Casimir inequalities for a spin-(1, ½, ½) Heisenberg strip with three sites and one pentagon per cell

Each cell n ∈ ℤ has spins aₙ, bₙ and cₙ of lengths 1, ½ and ½ (ħ = 1), and

H = Σₙ [2 aₙ·bₙ + 3 (aₙ·cₙ + cₙ·aₙ₊₁) + 4 bₙ·bₙ₊₁].

Bound the ground-state energy per cell, e, in exact rationals by adding angular momenta.

Bounds and percentage ranges are rounded outwards (lower ends down, upper ends up), but a fraction's decimal after ≈ is rounded to the nearest. The gap and percentages come from the printed bounds.

Averaged over n, let x = ⟨aₙ·bₙ⟩, y = ⟨aₙ·cₙ + cₙ·aₙ₊₁⟩/2 and z = ⟨bₙ·bₙ₊₁⟩, so that e = 2x + 6y + 4z. A block here is two groups of spins, with one coupling inside each and one between them. The pairs in a group of total length A add up to [A(A + 1) − Σs(s + 1)]/2, and groups of lengths A ≥ B have a scalar product in [−B(A + 1), AB]. A block's lowest level, averaged over its images under the lattice's symmetries, is a linear inequality on the means, and a linear program combines these.

Single bonds give x ≥ −1, y ≥ −1 and z ≥ −3/4, so e ≥ −2 − 6 − 3 = −11.

Blocks of three spins:
- b₂·(b₁ + a₂) ≥ −½×(3/2 + 1), so x + z ≥ −5/4 (the last optimum had −7/4).
- c₁·(a₁ + a₂) ≥ −½×(2 + 1), so y ≥ −3/4 (was −1).
- b₂·(b₁ + b₃) ≥ −½×(1 + 1), so z ≥ −1/2 (was −3/4).
Then e = 2(x + z) + 6y + 2z ≥ −5/2 − 9/2 − 1 = −8. An optimal point is x = −3/4, y = −3/4, z = −1/2.

Blocks of four spins:
- b₂·(b₁ + a₂ + b₃) ≥ −½×(2 + 1), so x + 2z ≥ −3/2 (was −7/4).
Then e = 2(x + 2z) + 6y ≥ −3 − 9/2 = −15/2 = −7.5. An optimal point is x = −1, y = −3/4, z = −1/4. Such blocks of five or six gain nothing in x, y and z alone.

Bring in the uncoupled p = ⟨aₙ·bₙ₊₁ + bₙ·aₙ₊₁⟩/2, q = ⟨aₙ·aₙ₊₁⟩ and r = ⟨bₙ·bₙ₊₂⟩, which must cancel in the end:
- With b₁ + a₂ + b₃ of length 0, 1 or 2, 4 b₂·(b₁ + a₂ + b₃) + b₁·a₂ + b₁·b₃ + a₂·b₃ is at least 0 − 7/4 = −7/4, −4 − 3/4 = −19/4 or −6 + 5/4 = −19/4, so 4x + 8z + 2p + r ≥ −19/4.
- With a₁ + b₁ of length ½ or 3/2, −3 a₂·(a₁ + b₁) + 2 a₁·b₁ is at least −3/2 − 2 = −7/2 or −9/2 + 1 = −7/2, so 2x − 3p − 3q ≥ −7/2.
- With a₁ + a₂ of length 0, 1 or 2, 4 c₁·(a₁ + a₂) + a₁·a₂ is at least 0 − 2 = −2, −4 − 1 = −5 or −6 + 1 = −5, so 8y + q ≥ −5.
- b₁·b₃ ≤ ½×½, so r ≤ 1/4.
Then e = (3/8)(4x + 8z + 2p + r) + (1/4)(2x − 3p − 3q) + (3/4)(8y + q) + z − (3/8)r ≥ −57/32 − 7/8 − 15/4 − 1/2 − 3/32 = −7. An optimal point is x = −1/2, y = −2/3, z = −1/2, p = 1/2, q = 1/3, r = 1/4.

All two-group blocks of up to six among seven consecutive spins (ordered a₁, b₁, c₁, a₂, …), with 13 unknowns, stay at −7. The uncoupled p, q and r were picked with hindsight, by trying subsets of the means in this program's certificate.

From above, take products of blocks in which two groups at full length are coupled to their least total spin. The projection theorem gives the moments, and a bond between blocks has their product. Periods of 1, 2 and 3 cells were searched.
- Single spins, repeated every two cells: point a₁, a₂, b₂ up and b₁, c₁, c₂ down. Then x = (−1/2 + 1/2)/2 = 0, y = −1/2 and z = −1/4, so e ≤ −4.
- Pairs, repeated every two cells: couple b₁ with b₂ to a singlet, so that ⟨b₁·b₂⟩ = −3/4; couple a₂ with c₁ to total spin ½, pointing up, so that ⟨c₁·a₂⟩ = −1, ⟨aᶻ₂⟩ = 2/3 and ⟨cᶻ₁⟩ = −1/6; likewise a₃ with c₂, pointing up. Then x = 0, y = (−2×1 − 2×1/9)/4 = −5/9 and z = (−3/4 + 0)/2 = −3/8, so e ≤ −29/6 ≈ −4.8333.
- Up to five spins, repeated every three cells: couple a₁ + a₂ (spin 2) with c₁ to total spin 3/2, pointing up, so that, for example, ⟨a₁·c₁⟩ = −3/4, ⟨aᶻ₁⟩ = 9/10 and ⟨cᶻ₁⟩ = −3/10; couple b₁ with b₂ to a singlet, so that ⟨b₁·b₂⟩ = −3/4; couple c₂ + b₃ + c₃ (spin 3/2) with a₃ to total spin ½, pointing down, so that, for example, ⟨c₂·a₃⟩ = −5/6, ⟨cᶻ₂⟩ = −5/18 and ⟨aᶻ₃⟩ = 1/3. Then x = (2×0 − 5/6)/3 = −5/18, y = (−2×3/4 − 2×5/6 − 2×1/4)/6 = −11/18 and z = (−3/4 + 2×0)/3 = −1/4, so e ≤ −47/9 ≈ −5.2222.

Numerically, locally translation-invariant density matrices on 9 spins certify e ≥ −6.620 (0.7 s for the best cluster tried), and a matrix-product state of bond dimension 32 certifies e ≤ −6.368 (1 s). The gap between the rational bounds −7 and −47/9 is 1.78, about 28% of |e| ≈ 6.368. By the numerical bounds, the rational lower bound's own error is 21 to 36% of that gap.

The matrix-product state has x = −0.2737, y = −0.7077, z = −0.3937, p = 0.0286, q = 0.7524 and r = 0.1609 (uncertified). Its excess over −7, which includes its own error, is the sum of each inequality's slack times its multiplier:

inequality | slack | multiplier | product
4x + 8z + 2p + r ≥ −19/4 | 0.7237 | 3/8 | 0.2714
2x − 3p − 3q ≥ −7/2 | 0.6096 | 1/4 | 0.1524
8y + q ≥ −5 | 0.0908 | 3/4 | 0.0681
z ≥ −1/2 | 0.1063 | 1 | 0.1063
r ≤ 1/4 | 0.0891 | 3/8 | 0.0334

These products, from the rounded means, add up to 0.6316.

With coupling J on the z bonds, e = 2x + 6y + Jz. Leaving out the uncoupled pairs, the inequalities above give:

J | optimal x, y, z | e ≥
0 to 4 | −1, −3/4, −1/4 | −13/2 − (1/4)J
4 to 12 | −1/2, −3/4, −1/2 | −11/2 − (1/2)J